A moment bootstrap for the Hubbard model on the square lattice at n = 1

Spin-½ electrons move on an infinite two-dimensional lattice. The bond vectors, in the lattice basis, are (1,0), (0,1). Each site has four bonds.

  H = −Σ_bonds t T_ij + Σ_sites (U/2) q_i²,

with T_ij = Σ_σ (c†_iσ c_jσ + h.c.) and q_i = n_i − 1. Here t = 1 and U = 4. There is n = 1 electron per site, and e is the ground-state energy per site. Which families of operators raise the lower bound on e most?

Bounds on e are rounded outwards (lower ones down, upper ones up). Gaps and percentages come from the rounded bounds.

For any operators O_a, the matrix ⟨O_a† O_b⟩ is positive semidefinite. The expectation values (moments) of a ground state averaged over the symmetries of H, particle–hole included, obey this. So the least energy of all symmetric moments that do, and that have the given density, is a lower bound, which a sum of squares certifies. Sites are named by position, so 10 is the site at (1,0). The equation of motion
  [c↑(11), H] = −[c↑(01) + c↑(10) + c↑(12) + c↑(21)] + 4(n↓(11) − ½) c↑(11)
suggests which O to try.

Positive density matrices on single bonds, kept throughout, give e ≥ −3.1232. At that optimum the amplitudes g = ⟨c†_i↑ c_j↑⟩ around a site have Σg² = 4 × 0.485² ≈ 0.941, above Pauli's limit ⟨n↑⟩(1 − ⟨n↑⟩) = 0.500 × 0.500 ≈ 0.250. Operators are taken from windows: those of radius 0 to 2, counted in bonds, around the sites 00 01 02 10 11 hold 5, 14 and 27 sites. Taking as O every c_i and c†_i in the largest window gives −1.6115. That optimum has Σg² = 4 × 0.2134² ≈ 0.182. The site is empty, spin up, spin down or doubly occupied with probabilities 0.024, 0.476, 0.476 and 0.024, for which Cauchy–Schwarz allows 0.476(√0.024 + √0.024)² ≈ 0.046, so no state has these moments. Adding b_iσ = (2n_i,−σ − 1)c_iσ gives −1.0452. With windows of radius 0, 1 and 2 this bound is −1.4019, −1.0805 and −1.0452.

Upper bounds come from trial states. Uncorrelated sites, filled at random so as to minimize just the on-site terms, have energy 0. A Hartree–Fock state in a doubled cell (local spins up to 0.35, hardly any net spin) gives e ≤ −0.7969. Separate strips holding 7/8 of the bonds, in matrix-product states of bond dimension 120, give e ≤ −0.7624. A gap is the distance from a lower bound to −0.7969, relative to the energy 0.7969 gained over the uncorrelated sites.

Each round now tries every remaining family and keeps the best. One-site operators fill the window of radius 2, and the others that of radius 1, which has 19 bonds. Here a pair i, j is a bond; a triple i, j, k is any three connected sites; l is two bonds from i; S is the spin. Adjoints and all spin components are included. The 4-site ρ is the density matrix of the sites 00 01 10 11. Trials above a size limit were skipped. Each entry is the rise of the rounded lower bound, in percent of the distance 0.2483 from −1.0452 to the upper bound, and 0 stands for anything under 0.05.
family | new moments at first | round 1 | round 2 | round 3 | round 4
{n_i, n_i², S_i, c†_i c_j} | 139 | 0 | 0 | 0 | 0
{c_i c_i, c_i c_j} | 53 | 0 | 0 | 0 | 0
q_i c_j | 67 | 5.2 | 0.4 | 0.7 | 0.3
S_i c_j | 92 | 25.0 | kept | kept | kept
c†_i c_j c_j | 67 | 1.2 | 0.1 | 0.2 | 0.2
S_i S_j | 51 | 0 | 0 | 0 | 0
S_i b_j | 92 | 8.4 | 3.1 | 6.6 | kept
q_i b_j | 67 | 4.7 | 0.2 | 0.7 | 0
q_i q_j c_k | 518 | 0 | 0 | not tried | not tried
c†_i c_l | 157 | 0 | 0 | 0 | 0
q_i c_l | 145 | 2.4 | 1.1 | 0.6 | 0.9
S_i c_l | 221 | 13.9 | 7.8 | kept | kept
4-site ρ | 96 | 0 | 0.8 | 0 | 0.1
Once S_i c_l is in, the gain from S_i b_j grows from 3.1% to 6.6%. Once S_i c_j is in, the gain from 4-site ρ grows from 0% to 0.8%.

In the ladder each row adds to those above it. The last columns are some uncertified means at one optimum. Sums and limits use their unrounded values.
added | moments | largest matrix | seconds for this solve alone | lower bound | gap | q_i² | T_ij | S_i·S_j | Σg² | its Cauchy–Schwarz limit
bonds only | 7 | 4 | <0.1 | −3.1232 | 292% | 0.379 | 1.940 | −0.466 | 0.941 | 0.235
c_i | 15 | 27 | <0.1 | −1.6115 | 102% | 0.048 | 0.854 | −0.714 | 0.182 | 0.046
b_i | 32 | 54 | <0.1 | −1.0452 | 31% | 0.213 | 0.735 | −0.367 | 0.135 | 0.167
S_i c_j | 124 | 92 | 0.2 | −0.9831 | 23% | 0.255 | 0.747 | −0.176 | 0.139 | 0.190
S_i c_l | 452 | 148 | 1 | −0.9637 | 21% | 0.261 | 0.743 | −0.160 | 0.138 | 0.193
S_i b_j | 739 | 186 | 3 | −0.9472 | 19% | 0.269 | 0.743 | −0.173 | 0.138 | 0.197
q_i c_l | 1142 | 242 | 6 | −0.9449 | 19% | 0.269 | 0.742 | −0.171 | 0.138 | 0.197
A spin with four neighbours has Σ_j S_i·S_j ≥ −1.5. In the row 'b_i', a site holds a spin with probability 0.788, which allows −1.182, yet the sum is −1.468. The later rows respect this to 0.01.

From the bound −0.9449 after round 4, leaving out c_i costs 0.7571; b_i costs 0.3653; S_i c_l costs 0.0265; S_i b_j costs 0.0173; S_i c_j costs 0.0154; q_i c_l costs 0.0023.

The gap 0.1480 of the best bound splits among the terms of H by the difference of their uncertified means:
term | coefficient per site | mean in the bound | in the best trial state | part of the gap
q_i² | 2 | 0.269 | 0.261 | −0.016
T_ij | −2 | 0.742 | 0.660 | 0.164

Result: −0.9449 ≤ e ≤ −0.7969, a gap of 19%.